Pairing of 7 active electrons in levels of a ring: quasi-spin bounds

Above six frozen levels, the model keeps four levels (m=±6, m=±7, m=±8, m=±9) at ε = 0, 13, 28, 45 (in model units), with room for 2, 2, 2, 2 time-reversed pairs. Of the 7 electrons, one in m=±6 stays unpaired (seniority 1), and its fixed energy 0 is left out. With p_j pairs in level j, and S₊ = Σ S_j₊ creating a pair in any state,
H = 26 p₂ + 56 p₃ + 90 p₄ − G S₊S₋, G = 10.
Bound the lowest energy E in this sector.

Bounds are rounded outwards (lower ones down, upper ones up), and the terms that go into them to the safe side. Gaps come from the printed numbers, unless stated otherwise.

Blocking leaves Ω = 1, 2, 2, 2 places for 3 pairs. The levels are quasi-spins 1/2, 1, 1, 1, with S_j₊S_j₋ = p_j(Ω_j − p_j + 1). The Fermi sea p = (1, 2, 0, 0) gives E ≤ 52 − 10·(1·1 + 2·1) = 22. The total quasi-spin is ≤ 7/2, so its Casimir gives S₊S₋ ≤ 3·5 = 15 and E ≥ 52 − 10·15 = −98. The state φ that attains 15 fills each level to 3/7, and has energy (3/7)·344 − 150 ≤ −2.5.

Cauchy–Schwarz. With weights w = 0.23, 0.32, 0.27, 0.18 of sum 1, S₊S₋ ≤ Σ S_j₊S_j₋/w_j, so H ≥ Σ f_j(p_j) with convex f_j:
f₁ = −(10/0.23) p(2 − p), increments −43.5
f₂ = 26 p − (10/0.32) p(3 − p), increments −36.5, 26.0
f₃ = 56 p − (10/0.27) p(3 − p), increments −18.1, 56.0
f₄ = 90 p − (10/0.18) p(3 − p), increments −21.1, 90.0
The 3 smallest increments end at −21.1 (next: −18.1) and give p = (1, 1, 0, 1), so E ≥ −43.48 − 36.5 + 0 − 21.12 ≥ −101.1.

Schur complement. The state φ draws 3 of 7 places without replacement, so its energy variance is (3·4/6)·[23824/7 − (344/7)²] ≤ 1976.82. Orthogonal to φ the quasi-spin is ≤ 5/2, so S₊S₋ ≤ 2·4 and H ≥ 52 − 10·8 = −28. With φ's energy rounded down, the lower root of (−2.58 − E)(−28 − E) = 1976.82 gives E ≥ −61.6.

Two-level pieces. Write H as a sum of three pieces, each with one step of the spectrum and a share of G, so that E is at least the sum of their minima. With q pairs above level k, a piece is tridiagonal in q, for two quasi-spins that Perron–Frobenius makes maximal.
k | piece | quasi-spins | q | lowest ≥
1 | 26 q − 1.5 S₊S₋ | 1/2, 3 | 2 to 3 | 34.44
2 | 30 q − 5.1 S₊S₋ | 3/2, 2 | 0 to 3 | −37.87
3 | 34 q − 3.4 S₊S₋ | 5/2, 1 | 0 to 2 | −36.66
Piece 1 has diagonal (35.5, 60) and off-diagonal −1.5·(√12). Shifted by −34.44, its pivots are 1.06, 0.088 > 0.
Piece 2 has diagonal (−15.3, −10.8, 14.1, 59.4) and off-diagonal −5.1·(√12, √24, √18). Shifted by 37.87, its pivots are 22.6, 13.2, 4.83, 0.25 > 0.
Piece 3 has diagonal (−30.6, 0, 44.2) and off-diagonal −3.4·(√18, 4). Shifted by 36.66, its pivots are 6.06, 2.32, 1.3 > 0.
Summing all three, E ≥ −40.1.

Barta. No off-diagonal element of H is positive, so E is at least the least local energy Hψ/ψ of any ψ > 0. With the amplitude Π x_j^p_j on each placement of the 3 pairs, Hψ/ψ = Σ 2ε_j p_j − G[3 + (Σ p_j/x_j)(Σ (Ω_j − p_j) x_j)]. For x = 1, 0.788, 0.475, 0.344, the five lowest of the 13 fillings p and the highest are
(1, 0, 2, 0): 112 − 10·(3 + 5.211·2.264) ≥ −36.0
(1, 2, 0, 0): 52 − 10·(3 + 3.539·1.638) ≥ −36.0
(0, 0, 2, 1): 202 − 10·(3 + 7.118·2.92) ≥ −35.9
(0, 0, 1, 2): 236 − 10·(3 + 7.92·3.051) ≥ −35.7
(1, 1, 1, 0): 82 − 10·(3 + 4.375·1.951) ≥ −33.4
(0, 2, 0, 1): 142 − 10·(3 + 5.446·2.294) ≥ −13.0
So E ≥ −36.0.

The projected BCS state (S₁₊ + 0.71 S₂₊ + 0.43 S₃₊ + 0.28 S₄₊)³|blocked⟩/3! has a squared norm of about 1.12, the t³ coefficient of (1 + t) (1 + 0.5041 t)² (1 + 0.1849 t)² (1 + 0.0784 t)². It has ⟨p⟩ ≈ 0.786, 1.25, 0.653, 0.310 and, from unrounded values, Σ 2ε_j⟨p_j⟩ ≤ 97.017 and ⟨S₊S₋⟩ ≥ 12.6142, so E ≤ 97.017 − 10·12.6142 ≤ −29.12. Barta's least and greatest local energies Hψ/ψ for a converged ψ > 0 (13 components, 10 ms) give −29.25 ≤ E ≤ −29.24, with ⟨p⟩ ≈ 0.787, 1.25, 0.652, 0.310. That upper bound is a gain of 51.24 on the sea, of which this projected state misses 0.23%.

The column G = 10 gives the gap from each lower bound above to −29.24, as a share of that gain. The other two use their own gains, and retuned, unrounded bounds.
method | G = 2.5 | G = 10 | G = 40 | time
Casimir | 1298% | 134% | 23% | <1 ms
Cauchy–Schwarz | 449% | 140% | 62% | 20 ms
Schur | 1421% | 63% | 0.80% | <1 ms
two-level pieces | 90% | 21% | 1.0% | 10 ms
Barta | 107% | 13% | 0.64% | 10 ms